Stretching zero-point energy of fluoroketene

Consider the 4 bonds of fluoroketene (SMILES O=C=CF), leaving out all other motion: 1 is C–F (1.349 Å, a = 2.06 Å⁻¹); 2 is C–C (1.327 Å, a = 1.92 Å⁻¹); 3 is C–O (1.167 Å, a = 2.29 Å⁻¹); 4 is C–H (1.091 Å, a = 1.91 Å⁻¹). With Δrᵢ a bond's extension and aᵢ its Morse parameter, let xᵢ = aᵢΔrᵢ ∈ ℝ, pᵢ = −i∂/∂xᵢ and yᵢ = 1 − exp(−xᵢ). Wilson's kinetic matrix and B3LYP/def2-SVP force constants, rounded and without couplings under 0.4%, give symmetric matrices g and f. In cm⁻¹, H = p·gp + y·fy, with

p·gp = 9.727p₁² + 10.36p₂² + 12.89p₃² + 66.15p₄² − 5.786p₁p₂ − 5.109p₁p₄ − 12.34p₂p₃ − 5.321p₂p₄,
y·fy = 39800y₁² + 66330y₂² + 79480y₃² + 39660y₄² + 6477y₁y₂ + 4359y₁y₃ + 2108y₁y₄ + 6805y₂y₃ + 1592y₂y₄ − 776.1y₃y₄.

Bound its lowest eigenvalue E. All claims are about this model, not about experiment.

Bounds, including any figure marked "at least", are rounded outwards (lower ones down, upper ones up); within lower bounds, ε and d·η/2 are rounded up, and the bonds' energies down. The percentages below come from the printed numbers.

Uncoupled, each bond would be a Morse oscillator with energy √(gᵢᵢfᵢᵢ) − gᵢᵢ/4, in all 619.770 + 826.372 + 1008.952 + 1603.187 = 4058.281. Since |2gᵢⱼpᵢpⱼ| ≤ ε(gᵢᵢpᵢ² + gⱼⱼpⱼ²) for ε = |gᵢⱼ|/√(gᵢᵢgⱼⱼ), and likewise for f, paying for the cross terms leaves the shares (0.61, 0.075, 0.466, 0.797) of the gᵢᵢ and (0.87, 0.873, 0.907, 0.95) of the fᵢᵢ. So E ≥ 451.78 + 211.92 + 656.53 + 1396.21 = 2716.44, and with one quantum in bond 2 the next level is at least 3139.11.

Completing a square with any vector field F(x) gives p·gp ≥ div F − F·g⁻¹F. Take F = N(y − η) for a matrix N with diagonal d, so that div F = Σdᵢ(1 − yᵢ), and put η = f⁻¹d/2. What remains is a quadratic form, and

E ≥ tr N − d·η/2 whenever f − Nᵀg⁻¹N ⪰ 0.

For N = diag(454.3, 409.7, 668.8, 1478.9) that matrix has the pivots 15200, 37700, 17400, 2.75, and E ≥ 3011.7 − 16.64. The choice N = √(gf) makes the matrix vanish. Its trace is half the sum of the harmonic frequencies 1039.3, 1378.4, 2263.1, 3241.3, which before their rounding is at least 3961.06. It has d = (604.30, 766.33, 973.30, 1617.13) and η = (0.00634, 0.00493, 0.00584, 0.0202), whose unrounded values give d·η/2 ≤ 22.96.

From above, take the product of exp(−bᵢ(1 − mᵢ)xᵢ + bᵢyᵢ), with b = (63.97, 80.02, 78.52, 24.49) and means ⟨y⟩ = m = (0.00651, 0.00538, 0.00606, 0.0202). Its energy is 2018.01 (kinetic) + 2017.70 (variances) + 23.68 (m·fm). Ritz's method multiplies it by polynomials in y. Each distance below is to the best opposite bound, 3938.10 or 3938.43, relative to the anharmonic correction 22.96.

method | bound | distance | time
N diagonal | ≥ 2995.06 | 4110% | 20 ms
N on bonds that meet (12 entries) | ≥ 3928.2 | 45% | 30 ms
N full (16 entries) | ≥ 3938.10 | 1.4% | 5 ms
degree 0 (1 function) | ≤ 4059.4 | 528% | 20 ms
degree 2 (15 functions) | ≤ 3948.9 | 47% | 20 ms
degree 4 (70 functions) | ≤ 3939.5 | 6.1% | 30 ms
degree 6 (210 functions) | ≤ 3938.54 | 1.9% | 40 ms
degree 8 (495 functions) | ≤ 3938.44 | 1.5% | 50 ms
degree 12 (1820 functions) | ≤ 3938.43 | 1.4% | 100 ms

Temple's inequality cannot start, since 3139.11 is 799 below the trial energy. So 3938.10 ≤ E ≤ 3938.43 for fluoroketene, and the uncoupled value is too high by at least 110.

Forcing some entries of N to zero, and maximizing its trace again, shows what the 5 kinds of pair with the largest |NᵢⱼNⱼᵢ| are worth; the loss is the fall in the lower bound. Couplings are relative to the geometric mean of the diagonal, and the correlation of the y's is the Ritz state's.

pairs | bonds | in g | in f | correlation | loss
(2,3) | C–C, C–O | −0.534 | 0.047 | −0.311 | 470
(1,2) | C–F, C–C | −0.288 | 0.063 | −0.188 | 170
(2,4) | C–C, C–H | −0.102 | 0.016 | −0.059 | 59
(1,4) | C–F, C–H | −0.101 | 0.027 | −0.059 | 72
(3,4) | C–O, C–H | 0 | −0.007 | 0.001 | 5.7

For other masses, recalculate the full N, and the Ritz value at degree 12 with b and m adapted to the new g. A deuteron on bond 4 makes g₄₄ = 35.66 and 3509.18 ≤ E ≤ 3509.53.

Gaps and ratios use the printed bounds unless stated. Intermediate decimals and uncertified values are each rounded from full precision. The final lower bound is that of the full N, kept to eight decimals.